A lower bound worked in full for H₃SiCHO, (4e, 3o)

The model geometry is Cs, with these bond lengths in Å: C–O 1.20; Si–C 1.93; C–H1 1.12; Si–H2, Si–H4 1.49; Si–H3 1.49. Angles: O–C–Si 123°, H3–Si–C 110°, H2–Si–C 108°, H1–C–Si 117°. Dihedrals: H2–Si–C–O 121°, H3–Si–C–O 0°, H1–C–Si–H3 180°. H is the Coulomb Hamiltonian of 4 electrons in the 3 natural orbitals of a ¹A′ CASSCF/cc-pVDZ solution, with 14 inner orbitals (12 a′, 2 a″) kept full.

Orbitals (Cs labels; main atomic weights):
1 (a′): nonbonding; O 2s 39%, O 2p 28%, C 2s 15%
2 (a″): π(C–O); O 2p 62%, C 2p 38%
3 (a″): π*(C–O); C 2p 59%, O 2p 38%

With E_pq = Σ_σ a†_pσ a_qσ, and leaving out the constant energy of the nuclei and inner orbitals, H = Σ h_pq E_pq + ½ Σ (pq|rs)(E_pq E_rs − δ_qr E_ps). The integrals below, rounded to whole millihartrees (mEh), define this finite model, whose lower bounds say nothing about the continuum. Those not related to them by permutation symmetry are zero.
h₁₁ = −2375, h₂₂ = −2059, h₃₃ = −1651, h₂₃ = 315
(11|11) = 569, (22|22) = 568, (33|33) = 574, (11|22) = 502, (11|33) = 512, (22|33) = 553
(12|12) = 46, (13|13) = 67, (23|23) = 178
(11|23) = −116, (12|13) = −26, (22|23) = −100, (23|33) = −68

Enclose its lowest singlet energy E by a trial state and a certificate short enough to check.

Energy bounds are rounded outwards (lower ones down, upper ones up), and floors on eigenvalues are rounded down. Gaps come from the printed energies.

The determinant Φ with occupations |220⟩ has E₀ = 2h₁₁ + 2h₂₂ + (11|11) + (22|22) + 4(11|22) − 2(12|12) = −5815. These orthogonal functions have its spin:
E₃₂²Φ/2, with coupling to Φ (23|23) = 178, lies −2h₂₂ + 2h₃₃ − (22|22) + (33|33) − 4(11|22) + 4(11|33) + 2(12|12) − 2(13|13) = 820 above it
E₃₁²Φ/2, with coupling to Φ (13|13) = 67, lies −2h₁₁ + 2h₃₃ − (11|11) + (33|33) − 4(11|22) + 4(22|33) + 2(12|12) − 2(23|23) = 1393 above it
On Φ and these, H − E₀ has the lower triangle [0; 178, 820; 67, 46, 1393]. The coefficients 1, −0.21, −0.04 give E ≤ −5815 − 40.9564/1.0457 ≤ −5854.16. Full CI, which is numerically exact, gives E ≤ −5854.187, so the correlation energy E₀ − E is 39.187 mEh.

On 4 electrons, H is a sum over pairs of K = (h + h′)/3 + v, where h and h′ act on the pair's two electrons and v is their repulsion. A singlet has on average 3 singlet and 3 triplet pairs. Each costs at least K's lowest eigenvalue for its spin (the D condition). The normalized pair 11 has 2×(−2375)/3 + 569 = −1014.3, and 12 has (−2375 − 2059)/3 + 502 ± 46. Here are K's blocks, as rounded lower triangles, each with a floor on its eigenvalues that was proved by exact elimination.
Singlet 11, 22, 23, 33: [−1014.3; 46.0, −804.7; −36.8, 7.1, −505.7; 67.0, 178.0, 52.3, −526.7] ≥ −1029.8
Singlet 12, 13: [−930.0; −37.0, −763.0] ≥ −937.9
Triplet 12, 13: [−1022.0; 15.0, −897.0] ≥ −1023.8
Triplet 23: at least −861.7
So E ≥ −3×1029.8 − 3×1023.8 = −6160.8, a gap of 782% of the correlation energy.

Holes give the Q condition. The full shell has the Fock elements F₁₁ = −2375 + 569 + 2×502 − 46 + 2×512 − 67 = 109, F₂₂ = −2059 + 568 + 2×502 − 46 + 2×553 − 178 = 395, F₃₃ = −1651 + 574 + 2×512 − 67 + 2×553 − 178 = 808 and F₂₃ = −59, and the energy tr(h + F) = −4773. Its 2 holes have −F for h and the same repulsion, and form one singlet pair.
Singlet 11, 22, 23, 33: [351.00; 46.00, −222.00; −36.77, −57.98, −472.00; 67.00, 178.00, −12.73, −1042.00] ≥ −1081.19
Singlet 12, 13: [44.00; −83.00, −338.00] ≥ −355.26
So E ≥ −4773 − 1081.19 = −5854.19, which is exact but for rounding, since any state of one pair is allowed.